A sum of squares for the XY model on a graph of six sites and seven bonds

Each site has a spin ½ with Pauli matrices X, Y, Z, and a string is a product of these. Enclose the lowest eigenvalue E₀ of
  (a) H = X₁X₂ + X₂X₃ + X₂X₄ + X₂X₅ + X₃X₅ + X₄X₅ + X₅X₆ + 4Y₁Y₂ + 4Y₂Y₃ + 4Y₂Y₄ + 4Y₂Y₅ + 4Y₃Y₅ + 4Y₄Y₅ + 4Y₅Y₆
  (b) H = −X₁X₂ − 3X₂X₃ − 2X₂X₄ − 2X₂X₅ − 3X₃X₅ − 2X₄X₅ − X₅X₆ − Y₁Y₂ − 4Y₂Y₃ − 4Y₂Y₄ − Y₂Y₅ − 4Y₃Y₅ − 4Y₄Y₅ − Y₅Y₆

Bounds are rounded outwards (lower ones down, upper ones up). Unless stated otherwise, percentages come from the rounded numbers as printed.

(a) Giving each term its own lowest eigenvalue, E₀ ≥ −35. The aim is to write the energy as a constant plus squares A†A, whose means cannot be negative. H is unchanged by the site permutations (3 4) and (1 6)(2 5). Average the ground state over the group that these generate, and write ≃ between operators that then have equal means. Then H ≃ 2X₁X₂ + 4X₂X₃ + X₂X₅ + 8Y₁Y₂ + 16Y₂Y₃ + 4Y₂Y₅. In A†A, two strings with real coefficients leave a cross term only if they commute, and a relative factor i reverses that. Take
  A₁ = 4 + X₂X₅ + 2X₃X₅ + 4Y₅Y₆
    A₁² = 37 + 8X₂X₅ + 16X₃X₅ + 32Y₅Y₆ + 4X₂X₃ ≃ 37 + 8X₂X₅ + 20X₂X₃ + 32Y₁Y₂
  A₂ = 4 + 6Y₂Y₅ + 9Y₃Y₅ − 2iX₁Z₂Y₅ − iX₂Z₃Y₅ + iX₂Z₄Y₅
    A₂†A₂ = 139 + 48Y₂Y₅ + 72Y₃Y₅ + 108Y₂Y₃ + 24X₁X₂ − 12Z₂Z₃ + 12Z₂Z₄ + 18X₂X₃ − 2Z₃Z₄ ≃ 139 + 48Y₂Y₅ + 180Y₂Y₃ + 24X₁X₂ + 18X₂X₃ − 2Z₃Z₄
Let W = 3A₁² + 2A₂†A₂, and compare it with the energy term by term:
operator | coefficient in W | in 24H
X₁X₂ | 2·24 = 48 | 48
X₂X₃ | 3·20 + 2·18 = 96 | 96
X₂X₅ | 3·8 = 24 | 24
Y₁Y₂ | 3·32 = 96 | 192
Y₂Y₃ | 2·180 = 360 | 384
Y₂Y₅ | 2·48 = 96 | 96
Z₃Z₄ | 2·(−2) = −4 | 0
1 | 3·37 + 2·139 = 389 | 0
So 24H ≃ W − 389 + 96Y₁Y₂ + 24Y₂Y₃ + 4Z₃Z₄. As ⟨W⟩ ≥ 0 and no string's mean exceeds 1 in size, E₀ ≥ (−389 − 96 − 24 − 4)/24 = −171/8 = −21.375.

For an upper bound, take these blocks side by side (unnormalized, with Z = 1 on ↑):
  −4i|↑↑↑⟩ − 5|↑↑↓⟩ + 6|↑↓↑⟩ − 5i|↑↓↓⟩ − 5|↓↑↑⟩ + 6i|↓↑↓⟩ − 5i|↓↓↑⟩ − 4|↓↓↓⟩ on sites 1, 2 and 3, with ⟨X₂⟩ = ⟨X₃⟩ = 0, ⟨Y₂⟩ = 49/51, ⟨Y₃⟩ = ⟨Y₁Y₂⟩ = ⟨Y₂Y₃⟩ = −50/51, ⟨X₁X₂⟩ = ⟨X₂X₃⟩ = −10/51
  −4i|↑↑↑⟩ − 5|↑↑↓⟩ + 6|↑↓↑⟩ − 5i|↑↓↓⟩ − 5|↓↑↑⟩ + 6i|↓↑↓⟩ − 5i|↓↓↑⟩ − 4|↓↓↓⟩ on sites 4, 5 and 6, with ⟨X₄⟩ = ⟨X₅⟩ = 0, ⟨Y₄⟩ = ⟨Y₄Y₅⟩ = ⟨Y₅Y₆⟩ = −50/51, ⟨Y₅⟩ = 49/51, ⟨X₄X₅⟩ = ⟨X₅X₆⟩ = −10/51
A term's mean is the product of its parts' means in the blocks. This gives ⟨H⟩ = −10/51 − 10/51 − 10/51 − 10/51 + 4·(−50/51) + 4·(−50/51) + 4·(49/51)·(−50/51) + 4·(49/51)·(49/51) + 4·(−50/51)·(49/51) + 4·(−50/51) + 4·(−50/51) = −1036/51 ≤ −20.3137.

Hence −21.375 ≤ E₀ ≤ −20.3137, a gap of 5.2% of the trial energy's depth below the spectrum's mean (at 0). Numerically (uncertified) E₀ ≈ −20.5064, so the lower bound has 82% of the slack. Of the unrounded lower bound's slack in the ground state, in shares rounded to add up, the squares in turn hold 42%, 27%, and the leftover terms 31%.

(b) Term by term, E₀ ≥ −33. H is unchanged by the site permutation (1 6)(2 5). Average the ground state over the group that this generates, and write ≃ between operators that then have equal means. Then H ≃ −2X₁X₂ − 6X₂X₃ − 4X₂X₄ − 2X₂X₅ − 2Y₁Y₂ − 8Y₂Y₃ − 8Y₂Y₄ − Y₂Y₅. Take
  A₁ = 9 − 3X₂X₃ − X₂X₅ − 2X₄X₅ − 7Y₃Y₅ + 2iX₁Z₂Y₄
    A₁†A₁ = 148 − 54X₂X₃ − 18X₂X₅ − 36X₄X₅ − 126Y₃Y₅ + 6X₃X₅ + 12X₂X₃X₄X₅ − 12X₁Y₂X₃Y₄ + 4X₂X₄ − 4X₁Y₂Y₄X₅ + 8X₁Z₂Z₄X₅ ≃ 148 − 48X₂X₃ − 18X₂X₅ − 32X₂X₄ − 126Y₂Y₃ + 12X₂X₃X₄X₅ − 12X₁Y₂X₃Y₄ − 4X₁Y₂Y₄X₅ + 8X₁Z₂Z₄X₅
  A₂ = 8 − X₂X₅ − 3X₃X₅ − 8Y₄Y₅ − Y₅Y₆ − 2iX₂Z₄Y₅ − 2iY₄Z₅X₆
    A₂†A₂ = 147 − 16X₂X₅ − 48X₃X₅ − 128Y₄Y₅ − 16Y₅Y₆ + 6X₂X₃ − 4Z₄Z₅ + 4X₂Y₄Y₅X₆ − 12X₂X₃Z₄Z₅ + 12X₃Y₄Y₅X₆ + 16Y₄Y₆ − 32X₂X₄ − 32X₅X₆ + 8X₂X₄X₅X₆ ≃ 147 − 16X₂X₅ − 42X₂X₃ − 128Y₂Y₄ − 16Y₁Y₂ − 4Z₂Z₄ + 4X₁Y₂Y₄X₅ − 12Z₂X₃Z₄X₅ + 12X₁Y₂X₃Y₄ + 16Y₁Y₄ − 32X₂X₄ − 32X₁X₂ + 8X₁X₂X₄X₅
  A₃ = 2X₁X₂ + 3X₂X₃ − 3X₄X₅ − 4iY₁Z₂X₃ − 2iX₁Z₂Y₄ + 3iZ₂X₃Y₄
    A₃†A₃ = 51 − 12X₁X₂X₄X₅ + 10Y₂Y₄ − 18X₂X₃X₄X₅ − 24Y₁Y₂ − 12X₁Z₂Z₄X₅ + 18Z₂X₃Z₄X₅ − 24Y₁Y₄
Let W = 3A₁†A₁ + 3A₂†A₂ + 2A₃†A₃:
operator | in W | in 48H
X₁X₂ | 3·(−32) = −96 | −96
X₂X₃ | 3·(−48) + 3·(−42) = −270 | −288
X₂X₄ | 3·(−32) + 3·(−32) = −192 | −192
X₂X₅ | 3·(−18) + 3·(−16) = −102 | −96
Y₁Y₂ | 3·(−16) + 2·(−24) = −96 | −96
Y₂Y₃ | 3·(−126) = −378 | −384
Y₂Y₄ | 3·(−128) + 2·10 = −364 | −384
Y₂Y₅ | 0 | −48
X₂X₃X₄X₅ | 3·12 + 2·(−18) = 0 | 0
X₁Y₂X₃Y₄ | 3·(−12) + 3·12 = 0 | 0
X₁Y₂Y₄X₅ | 3·(−4) + 3·4 = 0 | 0
X₁Z₂Z₄X₅ | 3·8 + 2·(−12) = 0 | 0
Z₂Z₄ | 3·(−4) = −12 | 0
Z₂X₃Z₄X₅ | 3·(−12) + 2·18 = 0 | 0
Y₁Y₄ | 3·16 + 2·(−24) = 0 | 0
X₁X₂X₄X₅ | 3·8 + 2·(−12) = 0 | 0
1 | 3·148 + 3·147 + 2·51 = 987 | 0
So 48H ≃ W − 987 − 18X₂X₃ + 6X₂X₅ − 6Y₂Y₃ − 20Y₂Y₄ − 48Y₂Y₅ + 12Z₂Z₄. Thus E₀ ≥ (−987 − 18 − 6 − 6 − 20 − 48 − 12)/48 = −1097/48 ≥ −22.8542.

For an upper bound, start from the uniform mixture with Y₁Y₂ = Y₂Y₃ = Y₂Y₄ = Y₄Y₅ = Y₅Y₆ = 1. With c = cos θ and s = sin θ, U = exp(iθG/2) has U†PU = cP + i·sPG if P anticommutes with G. Apply U in turn for
  G = X₃Z₅Y₆, c₁ = 24/25, s₁ = 7/25
  G = Y₁Z₂X₃, c₂ = 24/25, s₂ = 7/25
Only products of the fixed strings have nonzero means in the starting state, so ⟨X₁X₂⟩ = ⟨X₂X₄⟩ = ⟨X₄X₅⟩ = ⟨X₅X₆⟩ = 0, ⟨X₂X₃⟩ = s₂ = 7/25, ⟨X₂X₅⟩ = s₁s₂ = 49/625, ⟨X₃X₅⟩ = s₁ = 7/25, ⟨Y₁Y₂⟩ = ⟨Y₂Y₄⟩ = ⟨Y₃Y₅⟩ = c₂ = 24/25, ⟨Y₂Y₃⟩ = ⟨Y₄Y₅⟩ = ⟨Y₅Y₆⟩ = c₁ = 24/25, ⟨Y₂Y₅⟩ = c₁c₂ = 576/625. This gives ⟨H⟩ = −3·(7/25) − 2·(49/625) − 3·(7/25) − 24/25 − 4·(24/25) − 4·(24/25) − 576/625 − 4·(24/25) − 4·(24/25) − 24/25 = −20.0384.

Hence −22.8542 ≤ E₀ ≤ −20.0384, a gap of 14% of the trial energy's depth below the spectrum's mean (at 0). Numerically E₀ ≈ −21.3496, so the lower bound has 53% of the slack. The squares hold 18%, 12%, 12%, and the leftover terms 58%.